Randomly frozen atoms in a harmonic lattice of corner-sharing octahedra: the zero-point energy

Atoms of mass 1 on an infinite lattice of corner-sharing octahedra move in three dimensions. A spring along the unit vector d costs ½K(d·(x_i − x_j))², with K = 1 to first neighbours (4 springs per atom). Independently, with probability 1/2, each atom is frozen in place.
Bound the quantum ground-state energy per atom, e, with ħ = 1.

Bounds and ranges, including those in percent, are rounded outwards (lower ends down, upper ends up). Gaps and other percentages come from the printed bounds.

Let ξ = 1 or 0 be the factor on an atom's inverse mass, so that ξ_k = ⟨ξᵏ⟩ = 1/2 for every k ≥ 1. With D the force-constant matrix in mass-weighted coordinates, e = ½ tr √D per atom. This is 2.2642 to 2.2679 if every ξ = 1, and 0 if every ξ = 0. It is jointly concave in the ξ's and, as a trace norm, jointly convex in their square roots. By Jensen's inequality, the uniform crystal with ξ = 1/2 gives e ≤ 1.604, and that with ξ = 1/4 = ⟨√ξ⟩² gives e ≥ 1.132. The latter is also the energy of two pure domains, up to rounding.

At most μ₀ = 3/2 modes per atom can have ω > 0. The moments μ_k = tr Dᵏ per atom are sums over closed walks on the atoms. Staying has the matrix weight Σ K ddᵀ/m, and stepping along a spring −K ddᵀ/m. Using one atom j times brings a factor ξ_j:
μ₁ = 8ξ₁ = 4
μ₂ = 24ξ₂ + 8ξ₁² = 14
μ₃ = 80ξ₃ + 72ξ₁ξ₂ + 2ξ₁³ = 233/4
μ₄ = 288ξ₄ + 320ξ₁ξ₃ + 152ξ₂² + 64ξ₁²ξ₂ = 270
μ₅ = 1088ξ₅ + 1440ξ₁ξ₄ + 1320ξ₂ξ₃ + 440ξ₁²ξ₃ + 410ξ₁ξ₂² + 20ξ₁³ξ₂ = 2683/2

Now 2e sums ω over the modes, and μ_k sums ω²ᵏ. By Hölder's inequality, e ≤ ½√(μ₀μ₁) ≤ 1.2248 and e ≥ ½√(μ₁³/μ₂) ≥ 1.0690. Polynomials that are nonnegative for ω ≥ 0 and have no odd power beyond ω, summed over the modes, do better:
(ω − 1.5)²(ω − 2)²(ω² + 7ω + 15.25) = ω⁶ − 15.5ω⁴ + 140.3125ω² − 257.25ω + 137.25 ≥ 0, so 514.5e ≤ 137.25μ₀ + 140.3125μ₁ − 15.5μ₂ + μ₃, or e ≤ 1.1825.
ω(ω − 1.5)²(ω − 2.5)²(316ω³ + 2528ω² + 7201ω + 7680) = 316ω⁸ − 5597ω⁶ + 36387.25ω⁴ − 129135.9375ω² + 108000ω ≥ 0, so 216000e ≥ 129135.9375μ₁ − 36387.25μ₂ + 5597μ₃ − 316μ₄, or e ≥ 1.1473.

Such polynomials with n double roots need the moments up to μ_2n, and the best roots are Gauss nodes. The moments are exact, from an expansion in the fluctuations of ξ with the listed number of terms.
n | μ_2n/μ_(2n−1) | terms | e ≥ | e ≤ | gap/upper bound | seconds from n − 1 to n
2 | 4.64 | 2928 | 1.1535 | 1.1804 | 2.3% | 0.01
3 | 5.21 | 25848 | 1.1688 | 1.1762 | 0.63% | 0.06
4 | 5.53 | 214248 | 1.17317 | 1.17538 | 0.19% | 0.5
5 | 5.73 | 1732224 | 1.17447 | 1.17521 | 0.063% | 5
In all, 1.17447 ≤ e ≤ 1.17521.

The random mixture lies 3.5% to 3.9% above two pure domains. At other probabilities, with n = 4:
probability | μ₁ | μ₂ | e ≥ | e ≤ | excess over domains
0.1 | 7.2 | 28.08 | 2.0436 | 2.0609 | 0.1% to 1.2%
0.25 | 6 | 22.5 | 1.7267 | 1.7356 | 1.5% to 2.3%
0.75 | 2 | 6.5 | 0.595691 | 0.595964 | 5.0% to 5.3%
0.9 | 0.8 | 2.48 | 0.240212 | 0.240236 | 5.9% to 6.2%